Barta's bound for the XY model on an 8-site fragment of the square lattice

For 8 spins 1/2, H = Σ (SᵢˣSⱼˣ + SᵢʸSⱼʸ) over 8 bonds: 1–2, 1–5, 2–6, 3–4, 4–5, 5–6, 6–7, 7–8. Bound the lowest energy E with total Sᶻ = 0, and the step from E to the lowest energy with Sᶻ = 1.

Bounds are rounded outwards (lower ones down, upper ones up) unless marked “about”, and the stars' minima are rounded down. Errors and the step's range come from the printed bounds.

Rotating the sublattice {1,4,6,8} by π about z (Marshall) makes every exchange element −1/2, so E ≥ min Hψ/ψ for any ψ > 0 on the 70 configurations with 4 spins down. If a counts antiparallel bonds, ψ = 1 has Hψ/ψ = −0.5a. As a is at most 8 and averages 8×2×4×4/(8×7) = 32/7, −4 ≤ E ≤ −2.285.

Take ψ = tᵃ with t = 1.19. Exchanging an antiparallel bond's spins adds −½t^(the change in a) to the diagonal energy. The worst configuration at each a:
a | configurations | down spins of the worst | Hψ/ψ
8 | 2 | {2,3,5,7} | −½(2t⁻¹ + t⁻² + 4t⁻³ + t⁻⁴) ≥ −2.630
7 | 4 | {2,4,5,7} | −½(t + 2t⁻¹ + 2t⁻² + 2t⁻³) ≥ −2.735
6 | 8 | {1,3,5,7} | −½(t² + 1 + 4t⁻¹) ≥ −2.889
5 | 20 | {1,2,3,7} | −½(t³ + 2t + 2t⁻¹) ≥ −2.873
4 | 24 | {2,3,6,7} | −½(t⁴ + t² + 2t) ≥ −2.901
3 | 8 | {1,2,3,4} | −½(t³ + 2t) ≥ −2.033
2 | 4 | {1,3,4,5} | −½(t⁴ + t²) ≥ −1.711
So E ≥ −2.901. Raising t worsens the row a = 4, and lowering it a = 6. Numerically, those values of a hold 17% and 21% of the true state's weight.

For comparison, a star of d bonds with Sᶻ = m has its lowest level at −Δ/4 − ½√((d+1)²/4 + (Δ² − 1)m²) if |m| ≤ (d − 1)/2, where Δ = 0 is the zz coupling. Its polarized states, at Δd/4, lie higher. H is the sum of the stars of 1, 2 and 3 bonds around {1,4,6,8}, with the minima −2/4, −½√(1.5² − 1×0.5²) and −4/4, so E ≥ −0.5 − 2×0.708 − 1 = −2.916.

The eigenvector certifies −2.63878 ≤ E ≤ −2.63877. Barta's and Rayleigh's bounds, each optimized, with parameters counted after symmetry and errors relative to that upper end:
  tᵃ (1 parameter): −2.890 (9.5%) and −2.512 (4.8%)
  a factor per bond (5 parameters): −2.762 (4.7%) and −2.623 (0.60%)
  + pairs at distance 2 (9 parameters): −2.678 (1.5%) and −2.6356 (0.12%)
  + all pairs (12 parameters): −2.658 (0.73%) and −2.63852 (0.0095%)
Rayleigh's best t is about 1.267, and at its unrounded value Barta's bound is about −3.4.

With 3 spins down, such functions give [−2.423, −2.4051]. So by them alone the step lies between −2.423 + 2.63852 = 0.21552 and −2.4051 + 2.658 = 0.2529. That sector's eigenvector certifies [−2.40582, −2.40581], and the two eigenvectors narrow the difference to [0.23295, 0.23297].